Replacing an exponential by a rational function for a Yukawa well in two dimensions

(a) A particle in two dimensions has H = −∇² + V with V = −2/r − 8e^(−r)/r (ħ²/2m = 1). E₀ is its lowest energy with angular momentum ℓ = 1. Enclose E₀ using only rational arithmetic for the lower bound.
(b) As in (a), with V = −2/r − 36e^(−r)/r.

Bounds are rounded outwards (lower ones down, upper ones up). Gaps and percentages come from the rounded numbers as printed.

(a) Writing ψ = re^(iθ)f(r) makes f a radial function in 4 dimensions, with ∇²f = f″ + 3f′/r and weight r³.

For real W(r), integrating ‖f′ + Wf‖² by parts gives H = A†A + U, with A = d/dr + W and U = V + div W − W², where div W = W′ + 3W/r (it is enough to treat f that vanish near r = 0). As A†A ≥ 0, E₀ ≥ inf U, and a number lies under U if the difference can be written with no negative term. Cutting the series of e^r makes the well deeper, so V may be replaced by a rational function under it.

With V ≥ −2/r − 8/(r + r²) and W = (12r + 17)/(5(r + 1)),
  div W − W² = −(144r³ + 228r² − 121r − 255)/(25r(r + 1)²)
  r(r + 1)²(U + 31/5) = 11r³/25 + 32r²/25 − 24r/25 + 1/5 = (144/125)(r − 5/12)² + 11r³/25 + 16r²/125 ≥ 0
so E₀ ≥ −31/5 = −6.2.

With V ≥ −2/r − 8/(r + r² + r³/2) and W = (23r + 35)/(10(r + 1)),
  div W − W² = −(529r³ + 920r² − 395r − 1050)/(100r(r + 1)²)
  r(r + 1)²(r² + 2r + 2)(U + 136/25) = 3r⁵/20 − r⁴/50 + 101r³/20 + 66r²/25 − 211r/50 + 1 = (r − 2/5)²(3r³/20 + r²/10 + 39r/8 + 25/4) + 231r³/1000 + 137r²/500 ≥ 0
so E₀ ≥ −136/25 = −5.44.

Upper bound. With the true V, f = e^(−ar) has ⟨H⟩ = a² − 4a/3 − (16a/3)(2a/(2a + 1))³, least near a = 3.08. For a = 3, E₀ ≤ 9 − 4 − 16(6/7)³ = −1741/343 < −5.075.

So −5.440 ≤ E₀ ≤ −5.075, a gap of 3.9% of the kinetic energy (9.44). Numerically (uncertified) E₀ ≈ −5.0918. On the same scale the lower bounds −6.200 and −5.440 miss it by 12% and 3.7%, and the upper by 0.18%.

(b) With V ≥ −2/r − 36/(r + r²) and W = (113r + 127)/(10(r + 1)),
  div W − W² = −(12769r³ + 25312r² + 9069r − 3810)/(100r(r + 1)²)
  r(r + 1)²(U + 3236/25) = 7r³/4 + 94r²/25 − 5r/4 + 1/10 = (r − 1/5)²(7r/4 + 13/18) + (841/225)(r − 4/29)² ≥ 0
so E₀ ≥ −3236/25 = −129.44.

With V ≥ −2/r − 36/(r + r² + r³/2) and W = (226r + 255)/(20(r + 1)),
  div W − W² = −(51076r³ + 101700r² + 36745r − 15300)/(400r(r + 1)²)
  r(r + 1)²(r² + 2r + 2)(U + 3194/25) = 7r⁵/100 − 59r⁴/100 + 12231r³/400 + 5317r²/200 − 1541r/200 + 1/2 = (7/100)r³(r − 59/14)² + (r − 1/6)²(10267r/350 + 1759/4578) + (219615/6104)(r − 127/1089)² ≥ 0
so E₀ ≥ −3194/25 = −127.76.

Upper bound. With the true V, f = e^(−ar) has ⟨H⟩ = a² − 4a/3 − 24a(2a/(2a + 1))³, least near a = 12.6. For a = 25/2, E₀ ≤ 625/4 − 50/3 − 300(25/26)³ < −127.115.

So −127.760 ≤ E₀ ≤ −127.115, a gap of 0.41% of the kinetic energy (158). Numerically (uncertified) E₀ ≈ −127.1222. On the same scale the lower bounds −129.440 and −127.760 miss it by 1.5% and 0.40%, and the upper by 0.0046%.